²²Na in the d5/2–s1/2–d3/2 shell model with a Gaussian force, spin 2

²²Na is modelled as three protons and three neutrons outside an inert ¹⁶O core, in the finite basis of the orbits 0d5/2, 1s1/2 and 0d3/2 at ε = 0, 0.9 and 5.1 MeV. They interact only through the force v exp(−r₁₂²/(0.8 b)²), for oscillator orbitals of length b, with v = −48, −32, −8 and 20 MeV in triplet-even, singlet-even, triplet-odd and singlet-odd states. Bound E, the lowest of the 1,084 levels with spin I = 2.

Bounds are rounded outwards (lower ones down, upper ones up). Gaps come from the printed numbers, and each set of other percentages is rounded to sum to 100%, counting any unlisted rest.

Diagonal elements of the interaction V, in MeV:
d5/2–d5/2, J = 0…5: −1.98, −1.19, −0.71, −1.04, −0.40, −2.24
d5/2–s1/2, J = 2, 3: −0.57, −2.08 (T = 0) and −0.90, −0.17 (T = 1)
d5/2–d3/2, J = 1…4: −3.43, −1.78, −0.85, −2.24 (T = 0) and −0.29, −0.46, −0.12, −1.22 (T = 1)
s1/2–s1/2, J = 0, 1: −1.65, −2.47
s1/2–d3/2, J = 1, 2: −2.08, −1.08 (T = 0) and −0.17, −0.66 (T = 1)
d3/2–d3/2, J = 0…3: −1.42, −1.11, −0.43, −1.82
Between J = 0 pairs in d5/2, s1/2, d3/2, V ≈ [−1.98, −0.61, −1.38; −0.61, −1.65, −0.49; −1.38, −0.49, −1.42].

Average over all determinants of protons (d5/2)³, neutrons (d5/2)³. Pair counts times means of the unrounded V, isospin 0 then 1, are 5.25·(−1.6887) + 9.75·(−0.6057) for d5/2–d5/2. With Σε = 0, this centroid, taken without regard to spin, is −14.77.

H is the sum over 15 pairs of V + (ε₁ + ε₂)/5, whose lowest eigenvalues, with their (J, T), are at least −4.492 (1, 0), −2.930 (0, 1), −2.848 (3, 0) and −2.255 (2, 0). So E ≥ 15·(−4.492) ≥ −67.38. By Yang's bound one pair state holds at most 6·20/(2·24) = 5/2 pairs, so filling the multiplets gives E ≥ (15/2)·(−4.492) + (15/2)·(−2.930) ≥ −55.67.

Minimizing ⟨H⟩ over two-body density matrices that obey necessary conditions gives a lower bound. Coupled to good angular momentum, the matrix has 63 entries, with ⟨I²⟩ = 6 (which fixes the spin only on average). D, Q and G require ⟨O†O⟩ ≥ 0 for O = aa, a†a† and a†a, and T1 and T2 require ⟨O†O + OO†⟩ ≥ 0 for a†a†a† and a†a†a, in blocks labelled by the rank and isospin of O. Where a row's optimum clearly violates a block not yet imposed, one is named.
conditions | blocks, largest size | E ≥ | gap | violated eigenvalue | time
D | 10, 5 | −56.94 | 598% | G(0, 1): −1.4 | 30 ms
DQ | 20, 5 | −56.94 | 598% | G(0, 1): −1.4 | 60 ms
DG | 22, 8 | −27.07 | 104% | T2(5/2, 1/2): −0.14 | 80 ms
DQG | 32, 8 | −27.07 | 104% | T2(5/2, 1/2): −0.14 | 0.1 s
+T1 | 45, 22 | −27.07 | 104% | T2(5/2, 1/2): −0.14 | 0.2 s
+T2 | 60, 66 | −25.11 | 71% | – | 1 s
From above, diagonalization (5,052 states, 1 s) gives −20.81. So −25.11 ≤ E ≤ −20.81 MeV, with the lower bound from the +T2 row, whose own certificate isn't printed. Gaps to that upper bound are shares of 6.04 MeV, the trial state's gain below the centroid.

In the trial state, the DQG certificate's squares make up its gap of 6.26 MeV (G 87%, D 13%). Of its 12 G blocks, these matter most. Listed, from unrounded values, are the lowest eigenvalue at the DQ optimum, the MeV lost if the block is dropped, its squares' value in the trial state, and the main transitions in its leading square.
block | eigenvalue | loss | value | transitions
(0, 1) | −1.45 | 6.4 | 1.51 | 48% d5/2→d5/2, 38% d3/2→d3/2, 14% s1/2→s1/2
(1, 1) | −0.25 | 1.8 | 1.44 | 51% d3/2→d5/2, 20% d5/2→d5/2, 14% s1/2→s1/2
(1, 0) | −0.29 | 1.3 | 0.16 | 54% d3/2→d5/2, 31% d3/2→d3/2, 9% s1/2→s1/2
(2, 0) | −0.84 | 0.99 | 0.59 | 62% d3/2→s1/2, 21% s1/2→d5/2, 10% d5/2→s1/2
(3, 0) | −0.47 | 0.68 | 0.58 | 43% d3/2→d5/2, 31% d3/2→d3/2, 24% d5/2→d5/2
(2, 1) | −0.84 | 0.45 | 0.38 | 32% d3/2→s1/2, 32% d3/2→d5/2, 15% s1/2→d5/2
(3, 1) | −0.09 | 0.13 | 0.77 | 29% d3/2→d5/2, 27% d5/2→d5/2, 21% d5/2→s1/2

The orbits' occupations (uncertified), and the number of pairs in the fullest J = 0 isotriplet:
optimum | d5/2 | s1/2 | d3/2 | pairs
DQ | 3.50 | 1.45 | 1.05 | <0.001
DQG | 4.09 | 1.31 | 0.60 | 1.45
+T1 | 4.09 | 1.31 | 0.60 | 1.45
+T2 | 4.30 | 1.17 | 0.53 | 1.49
diagonalization | 4.68 | 1.01 | 0.31 | 1.30

The lowest level of each of these spins, with the same H, has these two lower bounds and upper bound:
I | DQG | +T2 | E ≤
0 | −27.24 | −25.27 | −21.69
1 | −27.23 | −25.33 | −21.70
2 | −27.07 | −25.11 | −20.81
3 | −26.77 | −24.73 | −21.49
4 | −26.36 | −24.19 | −21.02
5 | −25.77 | −23.45 | −20.86
6 | −24.99 | −22.44 | −19.60
These figures can't order I = 0, 2, 3, 4, 5 or 6 against I = 1.